Slowest relaxation of a stirred mixture of 3 species

N particles react by
2A ⇌ A + B, k = 1 forward, 1 back
2A ⇌ A + C, k = 2 forward, 6 back
2A ⇌ 2B, k = 2 forward, 2 back
A + C ⇌ B + C, k = 2 forward, 2 back
2B ⇌ 2C, k = 2 forward, 18 back
at rates k·nn′/N, or k·n(n − 1)/N for like reactants. Bound the master equation's least nonzero decay rate Δ, over all compositions, as N → ∞.

All bounds are rounded outwards (lower ones down, upper ones up). The percentage width comes from the printed bounds.

Write dp/dt = −Hp/N. Detailed balance holds at A:B:C = 3:3:1, so H is similar to a sum of positive terms hᵢⱼ, one for each pair of particles. Two particles: H = [[10,−1,−6,−4,0,0], [−2,1,0,0,0,0], [−4,0,8,0,−2,0], [−4,0,0,8,0,−36], [0,0,−2,0,2,0], [0,0,0,−4,0,36]] on AA,AB,AC,BB,BC,CC. So a pair term has norm at most 40.505.

Upper bounds. The fractions obey a′ = −7a² + ab + 4ac + 4b² + 2bc, b′ = 5a² − ab + 2ac − 8b² − 2bc + 36c², c′ = 2a² − 6ac + 4b² − 36c². Near an equilibrium, linear observables are eigenfunctions up to an error of order 1/√N, so each nonzero eigenvalue x of the linearized dynamics is at least Δ. Its matrix is minus the Jacobian. For example, by composition A:B:C,
3:3:1 has [[35,−29,−18], [−29,53,−72], [−6,−24,90]]/7, x(7x² − 178x + 1014) = 0, so Δ ≤ (89 − √823)/7 ≤ 8.6161.

Lower bounds. H² sums products of pair terms that coincide (≥ 0), share one particle (T) or are disjoint (R ≥ 0). If T + tR ≥ κH for n particles and some fixed t, averaging over the n-subsets of N particles gives T + tR(n − 3)/(N − 3) ≥ κH(N − 2)/(n − 2). For large N the left side is at most H², so Δ ≥ κ/(n − 2). For n = 3, κ is the least generalized eigenvalue away from the zero mode. On the class of connected states on which H acts:
AAA,AAB,AAC,ABB,ABC,ACC,BBB,BBC,BCC,CCC: H = [[30,−2,−12,−4,0,0,0,0,0,0], [−6,12,0,−2,−6,0,−12,0,0,0], [−12,0,26,0,−3,−12,0,−4,0,0], [−12,−2,0,10,0,−36,0,0,0,0], [0,−4,−6,0,11,0,0,−4,0,0], [0,0,−4,−4,0,52,0,0,−4,0], [0,−4,0,0,0,0,24,0,−36,0], [0,0,−4,0,−2,0,0,12,0,−108], [0,0,0,0,0,−4,−12,0,40,0], [0,0,0,0,0,0,0,−4,0,108]], T = [[678,−54,−456,−84,36,144,24,48,0,0], [−162,84,84,−6,−30,72,−216,0,288,0], [−456,28,576,80,−72,−720,0,−68,24,0], [−252,−6,240,66,0,−648,0,0,144,0], [72,−20,−144,0,68,48,0,−36,0,432], [48,8,−240,−72,8,1288,48,0,−328,0], [24,−72,0,0,0,144,384,0,−720,0], [48,0,−68,0,−18,0,0,360,0,−8208], [0,32,8,16,0,−328,−240,0,592,0], [0,0,0,0,8,0,0,−304,0,7776]], κ = −1.463
That proves nothing.

Lower bounds on Δ as n grows. Knabe's version uses only the n-particle gap ε and the pair term's norm, and the other columns are κ/(n − 2):
n | largest matrix | gap ε of H ≥ | Knabe (ε − 40.505)/(n − 2) | t = 0 | t = 1 | t = 100 | seconds
3 | 10 | 5.534 | none | fails (≈ −1.5) | fails (≈ −1.5) | fails (≈ −1.5) | 0.01
4 | 15 | 11.48 | none | 1.09 | 2.37 | 8.49 | 0.03
5 | 21 | 19.14 | none | 1.93 | 4.07 | 8.574 | 0.02
7 | 36 | 40.13 | none | 2.73 | 6.41 | 8.598 | 0.03
10 | 66 | 74.03 | 4.19 | 3.19 | 7.74 | 8.6062 | 0.04
15 | 136 | 117.4 | 5.915 | 3.50 | 8.12 | 8.6104 | 0.08
25 | 351 | 203.8 | 7.09 | 3.72 | 8.34 | 8.6129 | 0.6

So 8.6129 ≤ Δ ≤ 8.6161, a width of 0.037% of the upper bound. A worst state (uncertified) at n = 25, t = 100 has mean composition 43:42:15%, against 43:43:14% for the best equilibrium above.